BeB⁸⁺ at a bond length of 4, lowest δ state: a short moment bootstrap, with its complete proof

An electron moves around two fixed nuclei on the z axis: A, of charge 5, at z = −2, and B, of charge 4, at z = 2. The boron nucleus is A, not B. The electron's distances are a from A and b from B. E is the lowest level with angular momentum 2 about the z axis. In atomic units, without the constant Coulomb energy between A and B,
  H = −∇²/2 + V, with V = −5/a − 4/b.
A large variational calculation gives a computed E, which guides the searches but is not used in the proofs. The task is to bound E from both sides without a basis set, by a proof that can be checked by hand.

Use the prolate spheroidal coordinates λ = (a + b)/4 and μ = (a − b)/4, and let p = λ² − μ², so that λ ≥ 1, −1 ≤ μ ≤ 1 and V = μ/(2p) − 9λ/(2p). The lowest state is unique and has no nodes beyond those that its symmetry forces, so it is χ times a function of λ and μ, where χ = (x + iy)². As ∇²χ = 0, ∇²(χf) = χΔf, where Δf = ∇²f + 2∇χ·∇f/χ. Then
  |∇λ|² = (λ² − 1)/(4p), |∇μ|² = (1 − μ²)/(4p), ∇λ·∇μ = 0, Δλ = 3λ/(2p), Δμ = −3μ/(2p).

Let ψ be the lowest state, ⟨X⟩ the mean of X with weight |ψ|², and g = ∇ ln(ψ/χ). For any function f, ⟨f(H − E)⟩ = 0, which after integrating by parts reads
  ⟨f|g|²/2 + f(V − E) − Δf/4⟩ = 0.
For any vector field Y, integrating by parts gives
  ⟨Y·g + div Y/2⟩ = 0,
where div includes the weight |χ|², so that div(h∇v) = ∇h·∇v + hΔv. Here Y and ∇f must stay bounded near the charges, have no jumps, and grow at most like a power, so that no boundary term is left. The bootstrap keeps a few of these identities, forgets that they come from a wave function, and allows any probability distribution of the configuration and of g that satisfies them. The bound is the lowest energy of any allowed distribution. An identity that this distribution already satisfies can't improve it alone. One that it violates may not either, if other distributions tie with it. To prove a bound, add the identities with multipliers, so that f and Y become sums. Completing the square in g gives
  ⟨f(V − E) − Δf/4 + div Y/2 − |Y|²/(2f)⟩ ≤ 0, provided that f ≥ 0.
So if the function in these brackets is nowhere negative with E₀ in place of E, then (E − E₀)⟨f⟩ ≥ 0, and E ≥ E₀. “Proved” means that this was verified rigorously for all configurations by Bernstein subdivision. Proved bounds are rounded outwards, the window comes from the printed bounds, and its percentage is rounded up. Limits are for ε → 0⁺, and a vanishing probability can still add to a mean that is large there. The distributions are rounded, so they meet even the kept identities only to within about 3% of their terms.

Each round scans a list of 9 simple identities for single additions, taking each f with its matching Y. It also looks for groups, by adding all the identities up to some degree and, if they gain, dropping the least useful in turn. It sets aside additions that gain too little, are numerically doubtful, or would bring more than 6 new identities or 9 in all. Of the rest it keeps the one with the largest estimate of ln(old gap/new gap)/(n + 1), even if another has a better bound. Here n is the number of identities added, and the gap is to the computed E. Any other additions shown are picked afterwards, and only if their bounds are worse and don't nearly tie. The tests on the distributions also come afterwards, and play no part in the choice.

Start with (1) and (2):
  (1) f = 1: ⟨|g|²⟩/2 + ⟨μ/p⟩/2 − 9⟨λ/p⟩/2 − E = 0.
  (2) Y = ∇λ: ⟨∇λ·g⟩ + 3⟨λ/p⟩/4 = 0.
With f = 1 and Y = 6.7∇λ, E ≥ −5.7 is proved.
The allowed distribution with the lowest energy is about this one (computed), which no wave function has:
  probability 1 at λ = 1/ε + 1, μ = 0 (far away, in the midplane), with g = −6.7∇λ
  probability 4.4ε at λ = 1, μ = ε − 1 (at A), with g = −6.7∇λ

Round 1. Some of the candidate identities, tested on this distribution with E = −5.7:
  (3) Y = μ∇λ: ⟨μ∇λ·g⟩ + 3⟨λμ/p⟩/4 = 0.
    Here the left side is 0 − 1.65 ≈ −1.65.
  (4) Y = μ∇μ: ⟨μ∇μ·g⟩ + ⟨1/p⟩/8 − 7⟨μ²/p⟩/8 = 0.
    Here the left side is 0 + 0.28 − 1.93 ≈ −1.65.
  (5) Y = ∇μ: ⟨∇μ·g⟩ − 3⟨μ/p⟩/4 = 0.
    Here the left side is 0 + 1.65 ≈ 1.65.
Adding identities to those kept so far would give (computed):
  (3): no gain (meaning under about 1% of what is left to gain)
  (4): E ≥ −2.5
  (5): E ≥ −4.5
Keep (4). The optimum is near f = 1 and Y = 3.99∇λ − 3.73μ∇μ.
The search goes on, and adds identities in two more rounds. A short proof is then sought for each round in turn, from the last back, and this is the latest round that gives one. The best bound proved along the way, by Bernstein subdivision, is E ≥ −2.394, with f = 1 + 0.366λ − 0.72μ and Y = (3.71 + 1.6λ − 2.9μ)∇λ + (1.2λ − 5μ)∇μ.

For a short proof, settle for E₀ = −2.53. Try larger and larger scales for the multipliers, rounding them to whole numbers one at a time and optimizing the rest again. The shortest proof found has f = 2 and Y = 8∇λ − 7μ∇μ. Then
  Δf = 0
  div Y = −(7 − 48λ − 49μ²)/(4p)
  |Y|² = 16(λ² − 1)/p + 49μ²(1 − μ²)/(4p)
  U = f(V − E₀) − Δf/4 + div Y/2 = 0.005(1012p − 25(7 + 24λ − 8μ − 49μ²))/p
No term of f is negative, so it remains to show that 2fU ≥ |Y|². Multiply by D = 100(λ² − μ²), which is positive:
  2DU = −175 − 600λ + 200μ + 1012λ² + 213μ²
  D|Y|² = −1600 + 1600λ² + 1225μ² − 1225μ⁴
  N = D(2fU − |Y|²) = 1250 − 1200λ + 400μ + 424λ² − 799μ² + 1225μ⁴
N/(Df²) is lowest near λ = 1.5, μ = −0.67, so try simple squares, including some that are small there, along with factors that can't be negative in any configuration, and choose among them by linear programming:
  N = 88(3 − 2λ)² + 136(4 − 9μ²)²/9 + 32(2 + 3μ)² + 16(1 + μ) + 72(λ − 1)² + 2/9 + μ² + μ⁴
In the final forms, every term is a product of squares and of factors that are nonnegative in the allowed ranges, so N ≥ 0 everywhere, and E ≥ −2.53.

For an upper bound, try ψ = χP exp(−S), with S = αλ and P a polynomial. With the parameters optimized (computed), a constant polynomial gives −2.222. Add up to three more terms, one at a time, for as long as each closes at least 5% of the gap to the computed E and leaves the working short.
For the first of them, 10 candidates are tried. The best, and a few of those that do clearly worse, would give:
  μ⁴: −2.269
  λ²μ²: −2.268
  μ²: −2.277
Keep μ².
The other nine are tried for the next term, and are listed in the same way:
  μ: −2.337
  λμ²: −2.277
  λμ: −2.331
  λ: −2.277
Keep μ.
The other eight are tried for the next term, and are listed in the same way:
  λ³: −2.337
  λμ²: −2.337
  λμ: −2.337
  μ⁴: −2.341
  μ³: −2.355
Keep μ³.

Take S = 19λ/5 and P = 2 + 7μ² − 3μ − 6μ³. By the variational principle E ≤ ⟨WP² + |∇P|²/2⟩/⟨P²⟩, where ⟨X⟩ is now the mean of X with weight |χ|² exp(−2S). Here
  W = V + ΔS/2 − |∇S|²/2 = (361 − 330λ + 100μ − 361λ²)/(200p)
  P² = 4 − 12μ + 37μ² − 66μ³ + 85μ⁴ − 84μ⁵ + 36μ⁶
  |∇P|²/2 = (9 − 84μ + 295μ² − 420μ³ + 20μ⁴ + 504μ⁵ − 324μ⁶)/(8p)
The volume element times |χ|² is proportional to (1 − μ²)²(λ² − 1)²(λ² − μ²), with μ from −1 to 1 and λ from 1 to ∞. Every integrand is then a polynomial times exp(−kλ), and the integrals Aₙ of λⁿ exp(−kλ) obey Aₙ = A₀ + nAₙ₋₁/k.
With the exact means, ⟨P²⟩ ≈ 12.820 and ⟨WP² + |∇P|²/2⟩ ≈ −30.188, which proves E ≤ −2.354.

Together, −2.53 ≤ E ≤ −2.354, a window of 0.176. The continuum for this symmetry starts at 0, so the state is bound, and the window is at most 7.5% of its binding energy.